Grand potential of free fermions on the bilayer kagome lattice at T = 1/2

The infinite bilayer kagome lattice has sites A to F in each cell (r₁,r₂). The bonds are A–B, A–C, A–C(−1,0), A–E, A–E(0,−1), B–D, B–D(−1,0), B–F, B–F(0,−1), C–D, C–E, C–E(1,−1), D–F, D–F(1,−1), E–F and their translates, where a bare letter means cell 0. Spinless fermions hop with the one-particle matrix h, whose elements are −1 on every bond, with site energies 1 on A and −1 on B, C, D, E, F measured from the chemical potential. With Boltzmann's constant 1, bound W = −1/3 − T ln 2 − Ω, where Ω is the grand potential per site.

Bounds are rounded outwards (lower ones down, upper ones up), and the gaps between them come from the printed numbers.

Over h's eigenvalues ε, Ω = ⟨ε⟩/2 − T⟨ln 2cosh(ε/2T)⟩. So W is the mean of g(x) = (1/2) ln cosh(√x) over the spectrum of x = h². As a sum of T ln(1 + x/ν²) over Matsubara frequencies ν, g has derivatives of alternating sign. The largest absolute row sum of h is 6, so x ≤ 36.

Summing the squares in a row of hᵏ gives the diagonal of h²ᵏ.
At A, h²: 6×1² = 6; h⁴: 6² + 4×2² + 12×1² = 64; h⁶: 14² + 4×12² + 4×5² + 12×3² + 3×2² + 16×1² = 1008.
At B, h²: 6×1² = 6; h⁴: 6² + 4×3² + 4×2² + 8×1² = 96; h⁶: 18² + 4×16² + 14² + 4×7² + 8×5² + 8×3² + 2×2² + 12×1² = 2032.
At C and E, h²: 6×1² = 6; h⁴: 6² + 2×3² + 5×2² + 10×1² = 84; h⁶: 2×16² + 2×14² + 2×12² + 2×9² + 2×7² + 2×5² + 14×3² + 2×2² + 12×1² = 1648.
At D and F, h²: 6×1² = 6; h⁴: 6² + 4×3² + 5×2² + 8×1² = 100; h⁶: 20² + 5×16² + 2×9² + 10×5² + 8×3² + 2×2² + 12×1² = 2184.

For k = 0, 1, …, the moments mₖ = ⟨xᵏ⟩ begin 1, 6, 88, 1784, 127588/3, 3316168/3, 30229840, 2563432736/3. The means of (36 − x)xᵏ begin 30, 128, 1384, 65084/3, 1277000/3, 9564176.

A Gauss, Radau or Lobatto rule replaces the spectrum by a few weighted nodes with the same moments up to order K, fixing none, one or both ends of x's range as nodes. The others are the roots of a polynomial that is orthogonal under the weight which vanishes at those ends. The rule integrates a Hermite interpolant of g, whose remainder has one sign, so rules with a node at 0 give lower bounds and the others upper bounds.
K = 1: Lobatto gives (5/6) g(0) + (1/6) g(36), so W ≥ 0.442.
   Gauss gives g(6), so W ≤ 0.882.
K = 2: Radau gives (13/22) g(0) + (9/22) g(44/3), so W ≥ 0.641.
   Radau gives (225/238) g(64/15) + (13/238) g(36) ≈ 0.6563 + 0.1449, so W ≤ 0.802.
K = 3: Lobatto gives 0.5045 g(0) + 0.4700 g(173/16) + (185/7254) g(36) ≈ 0 + 0.6102 + 0.0677, so W ≥ 0.677.
   Gauss, from the roots of 13x² − 314x + 740, gives 0.82220 g(2.6467) + 0.1778 g(21.51) ≈ 0.3994 + 0.3507, so W ≤ 0.751.
K = 4: Radau, from the roots of 1110x² − 36819x + 209972, gives 0.4131 g(0) + 0.494887 g(7.31676) + 0.0920195 g(25.8535) ≈ 0 + 0.49891 + 0.20205, so W ≥ 0.700.
   Radau, from the roots of 9426x² − 177633x + 323048, gives 0.7501 g(2.039) + 0.2358 g(16.81) + 0.01412 g(36) ≈ 0.297 + 0.402 + 0.037, so W ≤ 0.736.
K = 5: Lobatto, from the roots of 484572x² − 13758702x + 66636059, gives 0.3788 g(0) + 0.49323 g(6.1947) + 0.12055 g(22.199) + 0.007459 g(36) ≈ 0 + 0.4446 + 0.2422 + 0.0198, so W ≥ 0.706.
   Gauss, from the roots of 130107x³ − 5256024x² + 47324375x − 53527026, gives 0.6315 g(1.318) + 0.3061 g(11.20) + 0.06241 g(27.88) ≈ 0.1739 + 0.4063 + 0.1431, so W ≤ 0.724.

Gaps are relative to the last row's midpoint, W ≈ 0.714, and some odd K are skipped.
K | W ≥ | W ≤ | gap/W
6 | 0.7109 | 0.7197 | 1.2%
7 | 0.7122 | 0.7167 | 0.63%
8 | 0.7134 | 0.7158 | 0.34%
10 | 0.71420 | 0.71487 | 0.094%
12 | 0.71439 | 0.71459 | 0.028%
14 | 0.714454 | 0.714510 | 0.0078%
16 | 0.714473 | 0.714491 | 0.0025%
18 | 0.7144786 | 0.7144839 | 0.00074%
20 | 0.7144804 | 0.7144821 | 0.00024%
These rules and 20 exact moments took 0.4 s. The high-temperature series begins 3/2 − 11/3 + 892/45 − 542249/3780 ≈ −125.8, with growing terms. Over a range of T, K = 8 gives:
T | W ≥ | W ≤
2 | 0.331260 | 0.331261
1 | 0.530578 | 0.530615
1/2 | 0.7134 | 0.7158
1/4 | 0.831 | 0.848
1/8 | 0.892 | 0.930

Now reverse the hopping's sign on the bonds B–D and D–F and their translates.
At A, h²: 6×1² = 6; h⁴: 6² + 3×2² + 12×1² = 60; h⁶: 4×12² + 10² + 2×5² + 8×3² + 3×2² + 22×1² = 832.
At B, h²: 6×1² = 6; h⁴: 6² + 4×3² + 3×2² + 8×1² = 92; h⁶: 18² + 3×16² + 14² + 12² + 2×7² + 9×5² + 3×3² + 2×2² + 18×1² = 1808.
At C, h²: 6×1² = 6; h⁴: 6² + 2×3² + 3×2² + 10×1² = 76; h⁶: 16² + 14² + 3×12² + 10² + 9² + 7² + 2×5² + 8×3² + 2×2² + 20×1² = 1264.
At D, h²: 6×1² = 6; h⁴: 6² + 4×3² + 3×2² + 8×1² = 92; h⁶: 20² + 2×16² + 2×14² + 12² + 9² + 9×5² + 2×3² + 2×2² + 20×1² = 1800.
At E, h²: 6×1² = 6; h⁴: 6² + 2×3² + 4×2² + 10×1² = 80; h⁶: 16² + 2×14² + 3×12² + 9² + 7² + 3×5² + 9×3² + 2×2² + 18×1² = 1392.
At F, h²: 6×1² = 6; h⁴: 6² + 4×3² + 4×2² + 8×1² = 96; h⁶: 20² + 3×16² + 2×14² + 9² + 9×5² + 4×3² + 2×2² + 18×1² = 1928.
The moments become 1, 6, 248/3, 1504, 93284/3, 2058248/3, …, first differing at m₂. With the same K for both models, it takes K = 6 to prove that this lowers Ω, by W ≥ 0.7212 against the old bound, W ≤ 0.7197.